Critical couplings of the tail 1/r⁵ with interior 2/r − 1 in four dimensions, from Birman–Schwinger traces

In the continuum in four dimensions, H = −∇² − g v(r) (ħ = 1, mass ½), with v(r) = 2/r − 1 for r < 1 and v(r) = 1/r⁵ beyond. Bound states with ℓ = 0 appear at couplings g₁ < g₂ < …. Bound the first two from the sums Tₙ = Σⱼ gⱼ⁻ⁿ, then repeat for ℓ = 1 and for ℓ = 2.

Bounds are rounded outwards (lower ones down, upper ones up). Percentages come from the printed numbers.

At zero energy and r < 1 the radial function is f, with f″ + 3f′/r = −g v f and f(0) = 1, and for r > 1 the decaying radial function is h/r², with h″ − h′/r = −g v h and h(∞) = 1. They match when the Jost function D(g) = f h + (f′h − f h′)/2, at r = 1, vanishes. In f = Σ(−g)ⁿfₙ and h = Σ(−g)ⁿhₙ, each order multiplies by v and then turns r^p into r^(p+2)/((p + 2)(p + 4)) inside, and r^(−p) into r^(2−p)/((p − 2)p) outside. With D = Σ(−g)ⁿdₙ:

f₁ = 2r/3 − r²/8 and h₁ = 1/(15r³), so at r = 1, f₁ = 13/24, f₁′ = 5/12, h₁′ = −1/5
d₁ = 3/4 + 1/6 = 11/12 ≈ 0.9166667
f₂ = r²/6 − 11r³/180 + r⁴/192 and h₂ = 1/(720r⁶), so at r = 1, f₂ = 319/2880, f₂′ = 41/240, h₂′ = −1/120
d₂ = 113/576 + 5/48 + 1/180 = 881/2880 ≈ 0.3059028
f₃ = r³/45 − 13r⁴/1080 + 103r⁵/50400 − r⁶/9216 and h₃ = 1/(71280r⁹), so at r = 1, f₃ = 58643/4838400, f₃′ = 13589/483840, h₃′ = −1/7920
d₃ = 1507/57600 + 2087/86400 + 19/5760 + 1/12960 = 5567/103680 ≈ 0.05369406
d₄ ≈ 0.005850464, d₅ ≈ 0.0004356236, d₆ ≈ 0.00002361110

Decimals are shown rounded, and later steps use unrounded values. D is the determinant Π(1 − g/gⱼ) of a positive kernel, so T₁ = d₁, T₂ = d₁T₁ − 2d₂, and so on by Newton's identities:

T₂ = 121/144 − 881/1440 = 329/1440 ≈ 0.2284722
T₃ = 3619/17280 − 9691/34560 + 5567/34560 = 173/1920 ≈ 0.09010417
T₄ = 1903/23040 − 289849/4147200 + 61237/1244160 − 62773349/2682408960 ≈ 0.03852290
T₅ ≈ 0.01683233, T₆ ≈ 0.007404423

Positivity means Tₙ^(−1/n) < g₁ < Tₙ₋₁/Tₙ. By Bonferroni's inequalities, the first zero of D cut off at order n is a lower bound for odd n and an upper one for even n. A validated node count gives 2.265731 < g₁ < 2.265732, and brackets give each printed bound's relative error, from the middle of that interval.

n | Tₙ^(−1/n) | Tₙ₋₁/Tₙ | zero at order n
1 | 1.09 (52%) | none | 1.09 (52%)
2 | 2.09 (7.8%) | 4.02 (77%) | none
3 | 2.230 (1.6%) | 2.54 (12%) | 1.88 (17%)
4 | 2.2572 (0.38%) | 2.339 (3.2%) | none
5 | 2.2634 (0.10%) | 2.289 (1.0%) | 2.245 (0.92%)
6 | 2.26508 (0.029%) | 2.2733 (0.33%) | 2.2679 (0.096%)

Four traces also define a 2×2 Ritz problem, (T₁ − gT₂)(T₃ − gT₄) = (T₂ − gT₃)², or g² − 21.57231g + 44.52632 = 0. Its roots G₁ ≈ 2.3118 and G₂ ≈ 19.261 give g₁ ≤ 2.312, 1.6 times closer than T₃/T₄, and g₂ ≤ 19.3. Taking G₂⁻⁴ ≈ 7.27×10⁻⁶ out of T₄ raises that trace's bound from 2.25720 to g₁ ≥ 2.25730, which removes 1.2% of its error. Taking G₁⁻² ≈ 0.18711 out of T₂ gives g₂ ≥ 4.91, which is 25% below the node count's g₂ ≈ 6.5704.

For ℓ = 1, the divisors are (p + 2)(p + 6) and (p − 2)(p + 2), and D = f h + (f′h − f h′)/4:
f₁ = 2r/5 − r²/12 and h₁ = 1/(21r³), so at r = 1, f₁ = 19/60, f₁′ = 7/30, h₁′ = −1/7
d₁ = 3/8 + 1/12 = 11/24 ≈ 0.4583333
f₂ = r²/15 − 17r³/630 + r⁴/384 and h₂ = 1/(1260r⁶), so at r = 1, f₂ = 341/8064, f₂′ = 211/3360, h₂′ = −1/210
d₂ = 167/2880 + 7/240 + 1/504 = 599/6720 ≈ 0.08913690
f₃ = 2r³/315 − 19r⁴/5040 + 649r⁵/907200 − r⁶/23040 and h₃ = 1/(147420r⁹), so at r = 1, f₃ = 3371/1036800, f₃′ = 5287/725760, h₃′ = −1/16380
d₃ = 909/179200 + 14467/3386880 + 17/25200 + 1/45360 = 1020197/101606400 ≈ 0.01004068
d₄ ≈ 0.0007501549
T₂ = 121/576 − 599/3360 = 641/20160 ≈ 0.03179563
T₃ = 7051/483840 − 6589/161280 + 1020197/33868800 = 14453/3763200 ≈ 0.003840614
T₄ ≈ 0.0017602816 − 0.0028341645 + 0.0046019768 − 0.0030006198 ≈ 0.0005274741
Then g² − 59.19888g + 370.7565 = 0, so 6.59 ≤ g₁ ≤ 7.12 and, from T₃, 9.7 ≤ g₂ ≤ 52.1.

For ℓ = 2, the divisors are (p + 2)(p + 8) and (p − 2)(p + 4), and D = f h + (f′h − f h′)/6:
f₁ = 2r/7 − r²/16 and h₁ = 1/(27r³), so at r = 1, f₁ = 25/112, f₁′ = 9/56, h₁′ = −1/9
d₁ = 1/4 + 1/18 = 11/36 ≈ 0.3055556
f₂ = r²/28 − 23r³/1512 + r⁴/640 and h₂ = 1/(1944r⁶), so at r = 1, f₂ = 2669/120960, f₂′ = 323/10080, h₂′ = −1/324
d₂ = 221/8064 + 3/224 + 1/972 = 1301/31104 ≈ 0.04182742
f₃ = r³/378 − 5r⁴/3024 + 1109r⁵/3326400 − r⁶/46080 and h₃ = 1/(262440r⁹), so at r = 1, f₃ = 69389/53222400, f₃′ = 1691/591360, h₃′ = −1/29160
d₃ = 4307/2419200 + 9299/6531840 + 53/217728 + 1/104976 = 2032211/587865600 ≈ 0.003456931
d₄ ≈ 0.0001957888
T₂ = 121/1296 − 1301/15552 = 151/15552 ≈ 0.009709362
T₃ = 1661/559872 − 14311/1119744 + 2032211/195955200 = 6821/12247200 ≈ 0.0005569436
T₄ ≈ 0.00017017722 − 0.00040611755 + 0.00105628457 − 0.00078315533 ≈ 0.00003718891
Then g² − 117.0209g + 1491.430 = 0, so 12.80 ≤ g₁ ≤ 14.6 and, from T₃, 16.2 ≤ g₂ ≤ 102.5.

In these two cases node counts give g₁ ≈ 6.7106 and 13.250, and g₂ ≈ 13.574 and 22.730, so g₂/g₁ goes from 2.90 to 2.02 and 1.72. Bargmann's 1/T₁ now falls short of g₁ by 67% and 75%, and T₂^(−1/2) by 16% and 23%. These intervals don't order the second ℓ = 0 level and the first ℓ = 2 level, which the node count puts at g ≈ 6.5704 and 13.250.